A particle on a star with six arms with three leads

A particle hops with amplitude −1 along the bonds 1–2, 1–3, 1–4, 1–5, 1–6, 1–7, and along semi-infinite chains: two at site 5 and one at site 6. The graph's sites have energies ε, and the chains' sites 0. Is the bottom of the spectrum, E₀, a bound state below the band edge −2?
  (a) ε = (0, 0, 0, 1, −1, 0, 0)
  (b) ε = (1, 0, 0, 1, 1, 1, 0)
  (c) ε = (0, 1, 0, 1, 0, 0, 0)
  (d) ε = (1, 3, 1, 1, 3, 0, 2)

Bounds are rounded outwards (lower ones down, upper ones up). Percentages come from the rounded numbers as printed.

(a) No hopping is positive, so for any positive ψ, H minus the ratios Hψ/ψ is a sum of squares. The least ratio is therefore a lower bound, even if ψ is not normalizable. Let ψ change by a factor x with each step out along a chain, where the ratio is then −x − 1/x. With x = 3/7 and ψ = (28, 10, 10, 8, 29, 12, 10), Hψ on the graph is
  −10 − 10 − 8 − 29 − 12 − 10 = −79, −28, −28, 8 − 28 = −20, −29 − 28 − 174/7 = −573/7, −28 − 36/7 = −232/7, −28
The least ratio is −573/203 there and −58/21 outside, so E₀ ≥ −573/203 ≥ −2.8227.

For an upper bound, take x = 2/5 and ψ = (8, 3, 3, 2, 8, 3, 3). A chain at site i has the amplitudes ψᵢx, ψᵢx², …, which add ψᵢ²x²/(1 − x²) to the squared norm and −2ψᵢ²x/(1 − x²) to the energy. Over the chains Σψᵢ² = 137, so ⟨H⟩ = [−2(24 + 24 + 16 + 64 + 24 + 24) + 4 − 64 − 137·(20/21)]/[168 + 137·(4/21)] = −2848/1019 ≤ −2.7948. As that is below −2, the particle binds.

Hence −2.8227 ≤ E₀ ≤ −2.7948, a gap of 3.5% of the trial state's binding energy (2.7948 − 2 = 0.7948). Numerically (uncertified) E₀ ≈ −2.7990, so the lower bound has 85% of the slack.

(b) With x = 5/6 and ψ = (30, 15, 15, 10, 22, 14, 15), Hψ is
  30 − 15 − 15 − 10 − 22 − 14 − 15 = −61, −30, −30, 10 − 30 = −20, 22 − 30 − 110/3 = −134/3, 14 − 30 − 35/3 = −83/3, −30
The least ratio is −61/30 there and −61/30 outside, so E₀ ≥ −61/30 ≥ −2.0334.

For an upper bound, take x = 6/7 and ψ = (6, 3, 3, 2, 4, 3, 3). Over the chains Σψᵢ² = 41, so ⟨H⟩ = [−2(18 + 18 + 12 + 24 + 18 + 18) + 36 + 4 + 16 + 9 − 41·(84/13)]/[92 + 41·(36/13)] = −5407/2672 ≤ −2.0235. As that is below −2, the particle binds.

Hence −2.0334 ≤ E₀ ≤ −2.0235, a gap of 42% of the trial state's binding energy (2.0235 − 2 = 0.0235). Numerically E₀ ≈ −2.02610, so the lower bound has 74% of the slack.

(c) With x = 1/2 and ψ = (28, 8, 11, 8, 19, 14, 11), Hψ is
  −8 − 11 − 8 − 19 − 14 − 11 = −71, 8 − 28 = −20, −28, 8 − 28 = −20, −28 − 19 = −47, −28 − 7 = −35, −28
The least ratio is −28/11 there and −5/2 outside, so E₀ ≥ −28/11 ≥ −2.5455.

For an upper bound, take x = 1/2 and ψ = (8, 2, 3, 2, 5, 4, 3). Over the chains Σψᵢ² = 66, so ⟨H⟩ = [−2(16 + 24 + 16 + 40 + 32 + 24) + 4 + 4 − 66·(4/3)]/[131 + 66·(1/3)] = −128/51 ≤ −2.5098. As that is below −2, the particle binds.

Hence −2.5455 ≤ E₀ ≤ −2.5098, a gap of 7.0% of the trial state's binding energy (2.5098 − 2 = 0.5098). Numerically E₀ ≈ −2.5150, so the lower bound has 85% of the slack.

(d) With x = 1 and ψ = (3, 1, 1, 1, 1, 3, 1), Hψ is
  3 − 1 − 1 − 1 − 1 − 3 − 1 = −5, 3 − 3 = 0, 1 − 3 = −2, 1 − 3 = −2, 3 − 3 − 2 = −2, −3 − 3 = −6, 2 − 3 = −1
The least ratio is −2 there and −2 outside, so E₀ ≥ −2. So nothing binds below the band. Long waves on a chain approach −2, so E₀ = −2.